Three electrons on a ring with two barriers

Three electrons (ħ = m = 1) move in the continuum on a ring of circumference 4, with −2 ≤ x ≤ 2, in the potential v(x) = 0.2χ[−1.5, −0.5] + χ[0.75, 1.25], where χ is 1 on its interval and 0 elsewhere. They have the softened Coulomb repulsion w(r) = 0.5/√(r² + 1) along the chord r = (4/π)|sin(πΔx/4)|. E is the lowest doublet without flux. What does a flux Φ of half a quantum do?

Bounds, including those on w and one-electron levels, are rounded outwards (lower ones down, upper ones up). Tabulated gaps come from the printed numbers.

The lowest one-electron levels are:
Φ | orbital | free wavenumber | energy to first order in v | certified at least
0 | 1 | 0 | 0 + 0.175 | 0.157
0 | 2, 3 | ±(1/2)π | 1.234 + 0.175 ± 0.144 | 1.263, 1.546
0 | 4, 5 | ±π | 4.935 + 0.175 ± 0.080 | 5.028, 5.197
½ | 1, 2 | ±(1/4)π | 0.308 + 0.175 ± 0.077 | 0.404, 0.532
½ | 3, 4 | ±(3/4)π | 2.776 + 0.175 ± 0.083 | 2.868, 3.042
Dropping w gives E ≥ 2 × 0.157 + 1.263 = 1.577, and w ≥ w(4/π) ≥ 0.308 for each of three pairs raises that to 2.501.

A preliminary trial state gives E ≤ 2.7. Bazley's inequality w ≥ P[P(w + c)⁻¹P]⁻¹P − c holds for any projection P and shift c > 0. If P keeps the orbital products with energy under the cutoff 2.7 + 3c, all others stay at or above 2.7, and a finite matrix gives the bound. Projected singly, the pairs in the orbitals (1,1,2), even or odd under exchange, would trade means for harmonic means:
pair | number | ⟨w⟩ | 1/⟨1/(w + 0.05)⟩ − 0.05
(1,1) even | 1 | 0.388 | 0.379
(1,2) odd | 1.5 | 0.388 − 0.048 ≈ 0.340 | 0.336
(1,2) even | 0.5 | 0.388 + 0.048 ≈ 0.436 | 0.429
First order is about 1.577 + 0.388 + 1.5 × 0.340 + 0.5 × 0.436 ≈ 2.693. The cutoff 2.85 keeps three doublets and gives 2.676. The final trial state's main configurations in the first eight orbitals have these uncertified weights.
orbitals | energy | in that matrix's lowest state | in the final trial state
(1,1,2) | 2 × 0.157 + 1.263 = 1.577 | 1.0000 | 0.9996
(2,3,3) | 1.263 + 2 × 1.546 = 4.355 | left out | 0.0002
all others | – | under 0.0005 | 0.0002

Rayleigh–Ritz gives upper bounds, and gaps are relative to w's effect, 1.12.
c | cutoff | states | lower | upper | gap | time
0.05 | 2.85 | 3 | 2.676 | 2.695 | 1.7% | 30 ms
1 | 5.7 | 10 | 2.6910 | 2.6937 | 0.24% | 40 ms
3 | 11.7 | 37 | 2.692953 | 2.693001 | 0.0043% | 40 ms
7 | 23.7 | 112 | 2.692977 | 2.692994 | 0.0015% | 60 ms
So 2.692977 ≤ E ≤ 2.692994. Even without w, the enclosures of the orbital energies would leave a gap of 1.5×10⁻⁵. The trial state has ⟨Σw⟩ ≈ 1.11 and largest natural occupations 1.999, 1.000, 0.001, under 0.001.

The same method encloses the other states.
state | bound without w | main orbitals and weight | lower | upper | minus E
lowest quartet at Φ = 0 | 2.966 | (1,2,3), over 99% | 4.028919 | 4.028943 | [1.335925, 1.335966]
lowest doublet at Φ = ½ | 1.340 | (1,1,2), over 99% | 2.457200 | 2.457218 | [−0.235794, −0.235759]
lowest quartet at Φ = ½ | 3.804 | (1,2,3), over 99% | 4.865760 | 4.865781 | [2.172766, 2.172804]
The flux lowers the ground state by between 0.235759 and 0.235794. The ground state is a doublet at both fluxes.

Other repulsions give:
w | ground state at Φ = 0 | at Φ = ½ | shift
0.05/√(r² + 1) | doublet [1.69053, 1.69055] | doublet [1.45234, 1.45237] | [−0.23821, −0.23816]
0.125/√(r² + 1) | doublet [1.85776, 1.85779] | doublet [1.62000, 1.62003] | [−0.23779, −0.23773]
0.25/√(r² + 1) | doublet [2.13634, 2.13637] | doublet [1.89927, 1.89929] | [−0.23710, −0.23705]
0.75/√(r² + 1) | doublet [3.24892, 3.24895] | doublet [3.01435, 3.01438] | [−0.23460, −0.23454]